Spectral gap of a quantum graph with 13 vertices and 20 wires

The wires are AH, BI, CE, DG, FI, GJ of length 1; AB, BK, CK, DM, EF, FL, JK of length 2; AC, AD, EH, GH, GL, IJ, JL of length 3. The Hamiltonian is −d²/dx², with ψ continuous and outgoing slopes that add up to zero at each vertex, so λ₁ = 0. Bound the gap λ₂. Does deleting a wire raise it or lower it?

Bounds are rounded outwards (lower ones down, upper ones up). Percentages and ratios come from the printed bounds.

Cutting DM disconnects the graph, so rearrangement compares it only with an interval of the same length 41 (Nicaise): λ₂ ≥ π²/1681 ≥ 0.00587.

From above, take ψ linear on each wire, with A = −1, B = −3, C = −5, D = 7, E = −5, F = −2, G = 5, H = −1, I = −2, J = 2, K = −3, L = 2, M = 11.

wire | ℓ | ∫ψ′² | ∫ψ | ∫ψ²
AB | 2 | 2 | −4 | 26/3
AC | 3 | 16/3 | −9 | 31
AD | 3 | 64/3 | 9 | 43
AH | 1 | 0 | −1 | 1
BI | 1 | 1 | −5/2 | 19/3
BK | 2 | 0 | −6 | 18
CE | 1 | 0 | −5 | 25
CK | 2 | 2 | −8 | 98/3
DG | 1 | 4 | 6 | 109/3
DM | 2 | 8 | 18 | 494/3
EF | 2 | 9/2 | −7 | 26
EH | 3 | 16/3 | −9 | 31
FI | 1 | 0 | −2 | 4
FL | 2 | 8 | 0 | 8/3
GH | 3 | 12 | 6 | 21
GJ | 1 | 9 | 7/2 | 13
GL | 3 | 3 | 21/2 | 39
IJ | 3 | 16/3 | 0 | 4
JK | 2 | 25/2 | −1 | 14/3
JL | 3 | 0 | 6 | 12
all | 41 | 310/3 | 9/2 | 524

With its mean removed, λ₂ ≤ (310/3)/(524 − (9/2)²/41) = 10168/51513 ≤ 0.1974.

On all such functions, ∫ψ′² − 0.18∫ψ² has the diagonal (1.627, 1.7, 1.473, 1.473, 1.473, 1.7, 2.187, 1.247, 2.033, 1.627, 1.14, 0.6867, 0.38) and the off-diagonals −1.03 for ℓ = 1, −0.56 for ℓ = 2 and −0.4233 for ℓ = 3. Of its pivots 1.63, 1.51, 1.35, 1.34, 0.680, 1.24, 1.38, −1.00, 1.22, 1.19, 1.22, 0.297, 0.054, one is negative, so these functions' gap exceeds 0.18. The rest of a general ψ vanishes at the vertices, adds its energy without a cross term, and costs at least π²/9. By Cauchy–Schwarz, 1/λ₂ ≤ 1/0.18 + 9/π², so λ₂ ≥ 0.1546. Dividing the wires into equal elements, the same two arguments give:

length | nodes | lower | upper | width/upper | time
1 | 34 | 0.1798 | 0.1833 | 1.9% | 3 ms
1/2 | 75 | 0.18034 | 0.18118 | 0.46% | 6 ms
1/4 | 157 | 0.18045 | 0.18067 | 0.12% | 20 ms
1/8 | 321 | 0.180482 | 0.180535 | 0.029% | 90 ms

On a wire of length ℓ, a solution of energy k² is fixed by its end values, which allows an exact count. The number of levels below k² is Σ⌊kℓ/π⌋ plus the number of negative Gaussian pivots of the vertex matrix with diagonal Σ cot kℓ and off-diagonals −1/sin kℓ.

Here every kℓ is below π, so only the pivots count.

k | pivots, A to M | count
0.42484 | 3.70, 3.49, 3.06, 3.02, 1.45, 2.74, 3.04, −3.93, 2.47, 2.48, 2.47, 0.263, 4.1×10⁻⁵ | 1
0.42485 | 3.70, 3.49, 3.06, 3.02, 1.45, 2.74, 3.04, −3.93, 2.47, 2.47, 2.47, 0.263, −8.7×10⁻⁵ | 2

The count alone gives 0.1804890 ≤ λ₂ ≤ 0.1804976, and its lower bound is 31 times the first one.

Deleting a wire removes both a connection and some length. The same count is repeated for each wire that lies on a loop.

deleted | trial ψ at its vertices | new λ₂ ≥ | new λ₂ ≤ | change of midpoint
AD | −1, 7 | 0.13531 | 0.13532 | −25%
GH | 5, −1 | 0.14565 | 0.14566 | −19%
JK | 2, −3 | 0.13539 | 0.13540 | −25%
AC | −1, −5 | 0.17056 | 0.17057 | −5.5%
EH | −5, −1 | 0.16788 | 0.16789 | −7.0%
FL | −2, 2 | 0.13201 | 0.13202 | −27%
IJ | −2, 2 | 0.16766 | 0.16767 | −7.1%
EF | −5, −2 | 0.13554 | 0.13555 | −25%
GJ | 5, 2 | 0.11386 | 0.11387 | −37%
GL | 5, 2 | 0.16382 | 0.16383 | −9.2%
AB | −1, −3 | 0.14557 | 0.14558 | −19%
CK | −5, −3 | 0.15680 | 0.15681 | −13%
DG | 7, 5 | 0.078127 | 0.078128 | −57%
BI | −3, −2 | 0.14693 | 0.14695 | −19%
AH | −1, −1 | 0.18104 | 0.18105 | +0.31%
BK | −3, −3 | 0.18449 | 0.18450 | +2.2%
CE | −5, −5 | 0.17981 | 0.17982 | −0.38%
FI | −2, −2 | 0.18026 | 0.18027 | −0.13%
JL | 2, 2 | 0.18324 | 0.18325 | +1.5%

Among these, the largest rise is 2.2%, for BK, and the largest fall is 57%, for DG.